A Delsarte–Yudin test of the harmonic frame {0, 1, 3, 8, 12, 18} modulo 31 as a ground state of exp(−4r²) on ℂP⁵

N = 31 pure states of a system with 6 levels act as classical particles. Unit vectors x and y have the distance r = √(1 − |⟨x,y⟩|²). The energy E sums exp(−4r²) over all 465 pairs, and E₀ is its minimum. The candidate is the states with amplitudes ω^(ja)/√6, where ω = exp(2πi/31), a runs over 0, 1, 3, 8, 12, 18, and j = 0, …, 30.

Bounds are rounded outwards (lower ones down, upper ones up).

Among the a, the differences 1, 2, …, 15 modulo 31 occur 1, 1, 1, 1, 1, 1, 1, 1, 1, 1, 1, 1, 1, 1, 1 times. So |Σ ω^(ja)|² = 5, 5, 5, 5, 5, 5, 5, 5, 5, 5, 5, 5, 5, 5, 5 for j = 1, …, 15, and dividing by 36 gives the squared overlaps.

With t = |⟨x,y⟩|², a pair has f(t) = exp(4t − 4). The zonal polynomials of ℂP⁵ are P₁ = (6t − 1)/5, P₂ = (28t² − 14t + 1)/15, P₃ = (120t³ − 108t² + 24t − 1)/35, … Decimals are calculated from unrounded values, and then rounded.
t | partners n | f | P₁ | P₂ | P₃
5/36 | 30 | 0.03192249 | −1/30 | −131/4860 | 1111/68040
So E/N = ½ Σ n f = 0.4788374. The candidate's structure factors S_k = 1 + Σ n P_k are S₁ = 0, S₂ = 31/162, S₃ = 3379/2268, so it's a 1-design. Any configuration's S_k are sums of squares, and for h = Σ c_k P_k,
2E/N = 31c₀ − h(1) + Σ n (f − h) + Σ_(k≥1) c_k S_k.
A bound needs h ≤ f and c₁, c₂, … ≥ 0.

Equality needs h to touch f at the candidate's value of t, tangentially. That takes degree 1, which the design's strength covers. At t = 5/36, f = 0.03192249 and f′ = 0.12769, so the tangent is h = 0.03546944 + 0.1064083 P₁. The slack f − h = (t − 5/36)² f⁽²⁾(ξ)/2 is nonnegative, like every derivative of f.

Hence E₀/N ≥ (31c₀ − h(1))/2 ≈ (31 × 0.03546944 − 0.1418777)/2. Both slack sums vanish exactly on the candidate, so it is a ground state, and 0.478837 ≤ E₀/N ≤ 0.478838. Newton's products have no negative coefficient on P₁, P₂, …, so the proof works for every f with nonnegative derivatives: the candidate is universally optimal in Cohn and Kumar's sense.